Zero-range trimers of two identical ⁵²Cr bosons and one ¹⁷⁴Yb atom

Two identical ⁵²Cr bosons and one ¹⁷⁴Yb atom are at rest in the continuum, with orbital angular momentum L = 0. Units are such that ħ²/2m = 1 and 26/87. The ⁵²Cr–¹⁷⁴Yb and ⁵²Cr–⁵²Cr pairs have zero-range s-wave forces, which act only while the third particle's wave number q is below Λ = 1. The scattering length is a₁ = −50, −100, −3000, ∞, 1000, 100 or 20 for the first, with a₂ = −300. Enclose the trimers' energies E = −B.

Bounds and ranges are rounded outwards (lower ends down, upper ends up), with λ and each entry of Schur's maximum rounded up. Percentage excesses come from the printed bounds.

Counting levels. Below the dimer threshold, the number of levels under −B equals the number of eigenvalues above 1 of the Skorniakov–Ter-Martirosian kernel K(q, q′) on 0 < q < Λ (Birman–Schwinger). With k = ħ²/2m, a pair ij and its spectator l have kinetic energy κp² + νq², where κ = kᵢ + kⱼ and ν = kₗ + kᵢkⱼ/κ, and d(q) is the pair's inverse scattering amplitude. Passing a particle k from a pair κ to a pair κ′ contributes w/(π sin φ) times the Legendre function Q₀(z) = artanh(1/z), where sin φ = k/√(κκ′) and w counts the exchanges:
⁵²Cr–¹⁷⁴Yb has κ = 113/87 and ν = 139/113, so d₁(q) = √(0.9471q² + (87/113)B) − 1/a₁;
⁵²Cr–⁵²Cr has κ = 2 and ν = 139/174, so d₂(q) = √(0.3994q² + (1/2)B) − 1/a₂;
w = 1 and sin φ ≈ 0.2301 give K₁₁ ≈ 1.383 Q₀[((113/87)q² + (113/87)q′² + B)/((52/87)qq′)]/√(d₁(q) d₁(q′));
w = √2 and sin φ ≈ 0.6204 give K₁₂ ≈ 0.7255 Q₀[(2q² + (113/87)q′² + B)/(2qq′)]/√(d₁(q) d₂(q′)).
K is symmetric, and its other blocks vanish. These decimals are rounded, and everything is calculated from the unrounded κ, ν and sin φ.

Scale invariance. At B = 1/a = 0 and without the cut-off, each block multiplies q^(is − 1/2) by 2w sinh(φs)/[s sin 2φ cosh(πs/2)], with q measured in units of √κ. At s = 0 these form the matrix [1.0369, 1.9453; 1.9453, 0], whose top eigenvalue is at most λ = 2.532. It falls to 1 at s₀ ∈ [1.04976, 1.04977], so when every a is infinite there is an Efimov tower, with energy ratios tending to exp(2π/s₀) ≈ 398. Since Q₀ is positive and falls as B grows, Schur's test rules out levels below −B if d(q) ≥ λq√(ν/κ) for all q < Λ. Take a₁ = ∞. The worst q is Λ, so B ≤ max of κ(λΛ√(ν/κ) + 1/a)² − νΛ², that is of 6.66 and 4.31.

Sharper tests. A trace of K² or K⁴ below 1 also excludes levels. For two-sided bounds, K is interpolated at n Gauss points on each of about 5 panels (more at shallower depths). Analyticity bounds the error in the Hilbert–Schmidt norm by a δ ∝ 3⁻ⁿ, and no eigenvalue moves by more. For the lowest level:
test | B ≥ | B ≤ | its excess over the best lower bound | time
Schur's test | – | 6.66 | 12230% | <0.01 s
tr K² < 1 | – | 0.0964 | 78% | 0.06 s
tr K⁴ < 1 | – | 0.0606 | 12% | 0.06 s
n = 7, δ ≈ 0.12 | 0.028 | 0.098 | 81% | 0.1 s
n = 10, δ ≈ 0.0043 | 0.0528 | 0.0553 | 2.4% | 0.08 s
n = 14, δ ≈ 5.3×10⁻⁵ | 0.054001 | 0.054032 | 0.029% | 0.1 s
n = 19, δ ≈ 2.2×10⁻⁷ | 0.05401629 | 0.05401654 | 0.00046% | 0.1 s
At that level K's largest eigenvalues in size are about 1.000, −0.589, 0.193, −0.119 and 0.038; all but the 1 are slack in the traces. The leading eigenvector is 63% ⁵²Cr–¹⁷⁴Yb and 37% ⁵²Cr–⁵²Cr. As the depth below threshold shrinks, the three highest eigenvalues rise (uncertified; the trace runs over all, unrounded):
depth | first | second | third | tr K²
5 | 0.0495 | 0.00025 | 1.7×10⁻⁶ | 0.003307
0.5 | 0.4077 | 0.0256 | 0.00192 | 0.2240
0.05 | 1.019 | 0.2012 | 0.0406 | 1.457
0.005 | 1.481 | 0.5038 | 0.1611 | 3.345
0.0005 | 1.767 | 0.8128 | 0.3392 | 5.285
5×10⁻⁶ | 2.013 | 1.237 | 0.6936 | 8.309
5×10⁻⁸ | 2.056 | 1.378 | 0.8923 | 9.653

The spectrum, with n = 19 (14 for the last column) and up to five levels. Depths are measured from the threshold.
a₁ | threshold B | depths of the levels | any other is shallower than
−50 | 0 | [0.04779, 0.04780] | 1×10⁻⁹
−100 | 0 | [0.05085, 0.05086] | 1×10⁻⁹
−3000 | 0 | [0.05390, 0.05391]; [9.178×10⁻⁵, 9.179×10⁻⁵] | 1×10⁻⁹
∞ | 0 | [0.05401, 0.05402]; [9.721×10⁻⁵, 9.722×10⁻⁵] | 1×10⁻⁹
1000 | 1.299×10⁻⁶ | [0.05433, 0.05434]; [0.0001130, 0.0001131]; [7.205×10⁻⁸, 7.206×10⁻⁸] | 1×10⁻⁹
100 | 0.0001299 | [0.05716, 0.05717]; [0.0002011, 0.0002012] | 1×10⁻⁸
20 | 0.003247 | [0.06828, 0.06829]; [6.487×10⁻⁶, 6.489×10⁻⁶] | 3×10⁻⁷
At a₁ = −50, −100 and −3000 the trimer is Borromean, as no pair binds.